Anticommuting sets for the transverse-field Ising model on a graph of five sites and five bonds

Each site has a spin ½ with Pauli matrices X, Y, Z, and a string is a product of these. Enclose the lowest eigenvalue E₀ of
  (a) H = 2Z₁Z₂ + 2Z₂Z₃ + 2Z₂Z₄ + 2Z₃Z₄ + 2Z₄Z₅ − 5X₁ − 5X₂ − 5X₃ − 5X₄ − 5X₅
  (b) H = −Z₁Z₂ − 3Z₂Z₃ + 3Z₂Z₄ − 3Z₃Z₄ − Z₄Z₅ − 4X₁ − 4X₂ − 3X₃ − 4X₄ − 4X₅
  (c) H = Z₁Z₂ + 2Z₂Z₃ + Z₂Z₄ + 2Z₃Z₄ + Z₄Z₅ − 4X₁ − 5X₂ − X₃ − 5X₄ − 4X₅

Bounds are rounded outwards (lower ones down, upper ones up). Percentages come from the rounded numbers as printed.

(a) Giving each term its own lowest eigenvalue, E₀ ≥ −35. These terms anticommute:
  Z₁Z₂ with X₁, X₂
  Z₂Z₃ with X₂, X₃
  Z₂Z₄ with X₂, X₄
  Z₃Z₄ with X₃, X₄
  Z₄Z₅ with X₄, X₅
A sum Σ aP of mutually anticommuting strings squares to Σ a², so it is at least −√(Σ a²). Splitting the terms into such groups,
  −5X₁ + 2Z₁Z₂ ≥ −√(25 + 4) = −√29
  −5X₂ + 2Z₂Z₃ ≥ −√(25 + 4) = −√29
  −5X₃ + 2Z₃Z₄ ≥ −√(25 + 4) = −√29
  −5X₄ + 2Z₂Z₄ ≥ −√(25 + 4) = −√29
  −5X₅ + 2Z₄Z₅ ≥ −√(25 + 4) = −√29
and E₀ ≥ −5√29 ≥ −26.9259.

For an upper bound, take these blocks side by side (unnormalized, with Z = 1 on ↑):
  4|↑↑⟩ + 5|↑↓⟩ + 5|↓↑⟩ + 4|↓↓⟩ on sites 1 and 2, with ⟨X₁⟩ = ⟨X₂⟩ = 40/41, ⟨Z₂⟩ = 0, ⟨Z₁Z₂⟩ = −9/41
  4|↑↑↑⟩ + 5|↑↑↓⟩ + 6|↑↓↑⟩ + 5|↑↓↓⟩ + 5|↓↑↑⟩ + 6|↓↑↓⟩ + 5|↓↓↑⟩ + 4|↓↓↓⟩ on sites 3, 4 and 5, with ⟨X₃⟩ = ⟨X₅⟩ = 50/51, ⟨Z₃⟩ = ⟨Z₄⟩ = 0, ⟨X₄⟩ = 49/51, ⟨Z₃Z₄⟩ = ⟨Z₄Z₅⟩ = −10/51
A term's mean is the product of its parts' means in the blocks. This gives ⟨H⟩ = 2·(−9/41) + 2·(−10/51) + 2·(−10/51) − 5·(40/41) − 5·(40/41) − 5·(50/51) − 5·(49/51) − 5·(50/51) ≤ −25.5872.

Hence −26.9259 ≤ E₀ ≤ −25.5872, a gap of 5.2% of the trial energy's depth below the spectrum's mean (at 0). Numerically (uncertified) E₀ ≈ −25.8959, so the lower bound has 77% of the slack.

(b) Term by term, E₀ ≥ −30. Grouping the terms,
  −4X₁ − Z₁Z₂ ≥ −√(16 + 1) = −√17
  −4X₂ − 3Z₂Z₃ ≥ −√(16 + 9) = −5
  −3X₃ − 3Z₃Z₄ ≥ −√(9 + 9) = −3√2
  −4X₄ + 3Z₂Z₄ ≥ −√(16 + 9) = −5
  −4X₅ − Z₄Z₅ ≥ −√(16 + 1) = −√17
and E₀ ≥ −10 − 3√2 − 2√17 ≥ −22.4889.

For an upper bound, take these blocks side by side:
  |↑⟩ + |↓⟩ on site 1, with ⟨X₁⟩ = 1, ⟨Z₁⟩ = 0
  2|↑↑↑⟩ + 2|↑↑↓⟩ + |↑↓↑⟩ + 2|↑↓↓⟩ + 2|↓↑↑⟩ + |↓↑↓⟩ + 2|↓↓↑⟩ + 2|↓↓↓⟩ on sites 2, 3 and 4, with ⟨X₂⟩ = ⟨X₃⟩ = ⟨X₄⟩ = 12/13, ⟨Z₂⟩ = ⟨Z₄⟩ = 0, ⟨Z₂Z₃⟩ = ⟨Z₃Z₄⟩ = 3/13, ⟨Z₂Z₄⟩ = −3/13
  |↑⟩ + |↓⟩ on site 5, with ⟨X₅⟩ = 1, ⟨Z₅⟩ = 0
This gives ⟨H⟩ = −3·(3/13) + 3·(−3/13) − 3·(3/13) − 4 − 4·(12/13) − 3·(12/13) − 4·(12/13) − 4 = −263/13 ≤ −20.2307.

Hence −22.4889 ≤ E₀ ≤ −20.2307, a gap of 11% of the trial energy's depth below the spectrum's mean (at 0). Numerically E₀ ≈ −20.3690, so the lower bound has 94% of the slack.

(c) Term by term, E₀ ≥ −26. Grouping the terms,
  −4X₁ + Z₁Z₂ ≥ −√(16 + 1) = −√17
  −5X₂ + 2Z₂Z₃ ≥ −√(25 + 4) = −√29
  −X₃ + 2Z₃Z₄ ≥ −√(1 + 4) = −√5
  −5X₄ + Z₂Z₄ ≥ −√(25 + 1) = −√26
  −4X₅ + Z₄Z₅ ≥ −√(16 + 1) = −√17
and E₀ ≥ −√5 − 2√17 − √26 − √29 ≥ −20.9665.

Putting a = ⟨P⟩ gives Σ⟨P⟩² ≤ 1 on any such set. These inequalities can be added with weights, even where the sets overlap. The weighted sets
  7 × {Z₁Z₂, X₁}
  8 × {Z₂Z₃, X₂}
  1 × {Z₂Z₄, X₂}
  3 × {Z₂Z₄, X₄}
  2 × {Z₃Z₄, X₃}
  6 × {Z₃Z₄, X₄}
  7 × {Z₄Z₅, X₅}
add up to 7⟨Z₁Z₂⟩² + 8⟨Z₂Z₃⟩² + 4⟨Z₂Z₄⟩² + 8⟨Z₃Z₄⟩² + 7⟨Z₄Z₅⟩² + 7⟨X₁⟩² + 9⟨X₂⟩² + 2⟨X₃⟩² + 9⟨X₄⟩² + 7⟨X₅⟩² ≤ 34. By Cauchy–Schwarz, with each squared coupling divided by its coefficient in that sum,
  ⟨H⟩² ≤ 34·(1/7 + 4/8 + 1/4 + 4/8 + 1/7 + 16/7 + 25/9 + 1/2 + 25/9 + 16/7) = 52105/126,
so E₀ ≥ −20.3355.

For an upper bound, start from the state with X₁ = X₂ = X₃ = X₄ = X₅ = 1. With c = cos θ and s = sin θ, U = exp(iθG/2) has U†PU = cP + i·sPG if P anticommutes with G. Apply U in turn for
  G = Y₂Z₃, c₁ = 24/25, s₁ = −7/25
  G = Y₃Z₄, c₂ = 24/25, s₂ = −7/25
Only products of the fixed strings have nonzero means in the starting state, so ⟨Z₁Z₂⟩ = ⟨Z₂Z₄⟩ = ⟨Z₄Z₅⟩ = 0, ⟨Z₂Z₃⟩ = s₁c₂ = −168/625, ⟨Z₃Z₄⟩ = c₁s₂ = −168/625, ⟨X₁⟩ = ⟨X₅⟩ = 1, ⟨X₂⟩ = c₁ = 24/25, ⟨X₃⟩ = c₁c₂ = 576/625, ⟨X₄⟩ = c₂ = 24/25. This gives ⟨H⟩ = 2·(−168/625) + 2·(−168/625) − 4 − 5·(24/25) − 576/625 − 5·(24/25) − 4 = −19.5968.

Hence −20.3355 ≤ E₀ ≤ −19.5968, a gap of 3.8% of the trial energy's depth below the spectrum's mean (at 0). Numerically E₀ ≈ −19.7148, so the lower bound has 84% of the slack. In the numerical ground state the sets have Σ⟨P⟩² ≈ 1.00, 0.98, 0.91, 0.91, 0.92, 0.98, 1.00. Equality in the bound would need, among other things, ⟨Z₂Z₄⟩ ≈ −0.42, ⟨Z₂Z₃⟩ ≈ −0.42 and ⟨Z₃Z₄⟩ ≈ −0.42, where that state has 0.002, −0.27 and −0.27.